OH⁸⁺ at a bond length of 0.1: a two-sided bound from Temple's inequality, and the terms that raise the lower bound

An electron moves around two fixed nuclei on the z axis: A, of charge 8, at z = −0.05, and B, of charge 1, at z = 0.05. Its distances are a from A and b from B. E is the ground-state energy. In atomic units, without the constant Coulomb energy between A and B,
  H = −∇²/2 + V, with V = −8/a − 1/b.
The task is to bound E from both sides, without a basis set. Proved bounds are rounded outwards at each step, starting from unrounded values. The window and the final percentages come from the printed energies, and a number after “at most” is rounded up.

The configurations are |a − b| ≤ 0.1 ≤ a + b. Let c = (a² + b² − 0.01)/(2ab), the cosine of the angle between the directions to A and B. The lowest state is unique and has no nodes, so it is a function of a and b. With Δ = ∇²,
  |∇a|² = 1, |∇b|² = 1, ∇a·∇b = c, Δa = 2/a, Δb = 2/b.

Let E₁ be the next level among states of this form, or the start of their continuum if there is none. On these states (H − E)(H − E₁) ≥ 0, as no level lies between. For a trial state with mean ⟨H⟩ < E₁ and variance σ² = ⟨H²⟩ − ⟨H⟩², that gives
  ⟨H⟩ − σ²/(E₁ − ⟨H⟩) ≤ E ≤ ⟨H⟩ (Temple's inequality).
E₁ may be replaced by a proved lower bound that is still above ⟨H⟩, but not by a variational estimate, which is too high. So first bound E₁ from below.

Give the nuclei shares κ₁ and κ₂ of the kinetic energy, with κ₁ + κ₂ = 1. The two parts are hydrogen-like, with levels −32/(κ₁n²) and −1/(2κ₂n²) for n ≥ 1. At the best split, these add up to −(8/n₁ + 1/n₂)²/2. By Weyl's inequality, n₁ = n₂ = 1 bounds the lowest level, and n₁ = 2, n₂ = 1 the second. This proves E₁ ≥ −12.5.

That argument ignores how much the two nuclei's lowest orbitals overlap. The Birman–Schwinger principle uses it. Let T = (k² − ∇²)/2. The eigenvalues of T⁻¹(1/a) are 1/(kn) for n ≥ 1, and the largest belongs to the Sturmian exp(−ka). So in the inner product ⟨f|T|g⟩,
  kT⁻¹(8/a + 1/b) ≤ 9/2 + (8Π₁ + Π₂)/2,
where Π₁ and Π₂ project on the two nuclei's Sturmians. Their overlap is O = (1 + w) exp(−w), with w = 0.1k, so the second largest eigenvalue of 8Π₁ + Π₂ is Λ = 4.5 − √(12.25 + 8O²). At most one level lies below −k²/2 if 9/2 + Λ/2 ≤ k. Iterate, working from unrounded values and rounding k up:
  k | O | Λ | 9/2 + Λ/2
  5 | 0.9098 | 0.1558 | 4.5779
  4.58 | 0.9223 | 0.1349 | 4.5674
  4.57 | 0.9225 | 0.1344 | 4.5672
The condition holds at k = 4.57, which proves E₁ ≥ −10.5.

The better of these is E₁ ≥ −10.5. Now take ψ = P exp(−S). For any function g,
  H(g exp(−S)) = (Wg + ∇S·∇g − Δg/2) exp(−S), with W = V + ΔS/2 − |∇S|²/2.
The variance is the mean square of Hψ/ψ − ⟨H⟩, the deviation of the local energy. Each round shows how much of it lies in a few regions, but chooses its term by scanning a fixed list of 20 terms for P and 3 for S. A constant in a denominator is tried at two values, and the better is used. Terms are ranked by the lower bound that they give. The best term, one of the next four, the one with the lowest ⟨H⟩ and a few drawn at random are shortlisted and optimized more thoroughly, and the best of them is kept. A large variational calculation, which is no part of the proof, is done first to set the regions and the constants, to measure gains and to judge when to stop.
The tables below are only computed. Those of the shortlists use unrounded values, and leave out near-ties with the best. For each state that is kept, P is optimized again after S is rounded, and ⟨H⟩ and σ² are enclosed by quadrature with rigorous error bounds.

Start with S = 7.92a + 0.75b and P = 1. The local energy is
  W = −0.08/a − 0.25/b − 31.64445 − 5.94c,
so its mean and variance follow from those of its terms, which are shown rounded:
  term | mean | covariances with the terms so far
  1/a | 8.49764 | 70.07
  1/b | 6.84992 | 13.06, 29.56
  c | 0.770192 | −1.430, −1.096, 0.09872
Then ⟨H⟩ ≈ −38.61168 and σ² ≤ 1.69. Temple's correction is at most 1.69/28.1 ≤ 0.0602, which proves −38.6719 ≤ E ≤ −38.6116.

Round 1. Of four regions, which may overlap, those with the most variance are:
  region | probability | share of σ² | mean deviation there
  a < 0.06 | 8% | 39% | 0.7
  b < 0.05 | 2% | 41% | −1.9
  c < 0.3 | 8% | 52% | 2.0
With S = αa + βb, some shortlisted terms for P have these values of ∇S·∇g − Δg/2:
  g = a²: −3 + 2αa + 2βac
  g = ab: −a/b − b/a − c + αb + βa + αac + βbc
  g = a: −1/a + α + βc
  g = b(a − b)²: −a²/b + 6a + 2b²/a − 9b − 2ac + 4bc + 2αab − 2αb² + βa² − 4βab + 3βb² + αa²c − 4αabc + 3αb²c + 2βabc − 2βb²c
  g = (a − b)²: −2(a − b)/a + 2(a − b)/b + 2(c − 1) + 2α(1 − c)(a − b) + 2β(a − b)(c − 1)
With all the parameters optimized again for each shortlisted term:
  term | its coefficient | ⟨H⟩ | σ² | lower bound
  a² in P | 0.34 | −38.60399 | 1.85 | −38.6698
  ab in P | −1.1 | −38.56095 | 2.59 | −38.6533
  a in P | no gain (meaning under about 1% of what is left to gain)
  (a − b)²/(a + b) in P | 0.088 | −38.60869 | 0.637 | −38.6313
  b(a − b)² in P | 7.9 | −38.61256 | 0.960 | −38.6467
  (a − b)² in P | 1.1 | −38.61123 | 0.218 | −38.6190
Keep (a − b)² in P, although b(a − b)² in P gives a lower ⟨H⟩. Rounded, S = 7.82a + 0.78b and P = 1 + 1.1(a − b)².
Then ⟨H⟩ ≈ −38.611314 and σ² ≤ 0.219. Temple's correction is at most 0.219/28.1 ≤ 0.00780, which proves −38.61912 ≤ E ≤ −38.61131.

Round 2. Of four regions, which may overlap, those with the most variance are:
  region | probability | share of σ² | mean deviation there
  a < 0.06 | 8% | 22% | −0.37
  a > 0.3 | 11% | 26% | 0.69
  c < 0.3 | 8% | 19% | 0.08
With S = αa + βb, some shortlisted terms for P have these values of ∇S·∇g − Δg/2:
  g = (a − b)⁶: −6(a − b)⁵/a + 6(a − b)⁵/b + 30(a − b)⁴(c − 1) + 6α(1 − c)(a − b)⁵ + 6β(a − b)⁵(c − 1)
  g = (a + b)²: −2(a + b)/a − 2(a + b)/b − 2(1 + c) + 2α(1 + c)(a + b) + 2β(1 + c)(a + b)
  g = 1/(0.2 + a + b): 1/(a(0.2 + a + b)²) + 1/(b(0.2 + a + b)²) − α(1 + c)/(0.2 + a + b)² − β(1 + c)/(0.2 + a + b)² − 2(1 + c)/(0.2 + a + b)³
  g = 1/(0.5 + b): 1/(b(0.5 + b)²) − β/(0.5 + b)² − αc/(0.5 + b)² − 1/(0.5 + b)³
With all the parameters optimized again for each shortlisted term:
  term | its coefficient | ⟨H⟩ | σ² | lower bound
  (a − b)⁶ in P | −310 | −38.611239 | 0.214 | −38.61887
  (a + b)² in P | −0.11 | −38.612096 | 0.122 | −38.61642
  ab in P | −0.45 | −38.612096 | 0.122 | −38.61642
  1/(0.2 + a + b) in P | −0.0084 | −38.614584 | 0.0250 | −38.61547
  1/(0.5 + b) in P | −0.071 | −38.613889 | 0.0840 | −38.61688
Keep 1/(0.2 + a + b) in P. Rounded, S = 7.89a + 0.84b and P = 1 + 1.07(a − b)² − 0.008/(0.2 + a + b).
Then ⟨H⟩ ≈ −38.6145775 and σ² ≤ 0.0259. Temple's correction is at most 0.0259/28.1 ≤ 9.22×10⁻⁴, which proves −38.615500 ≤ E ≤ −38.614577.
In one more round, the computed lower bound comes within the search's tolerance of the large calculation's E, and the search stops without proving it.

The window is 9.2×10⁻⁴ wide, at most 2.4×10⁻⁵ of the binding energy below the continuum at 0. The large variational calculation gives E ≈ −38.614640 and E₁ ≤ −9.9 (computed). So 93% of the window lies below E, and a better bound on E₁ could cut Temple's correction by at most 3%.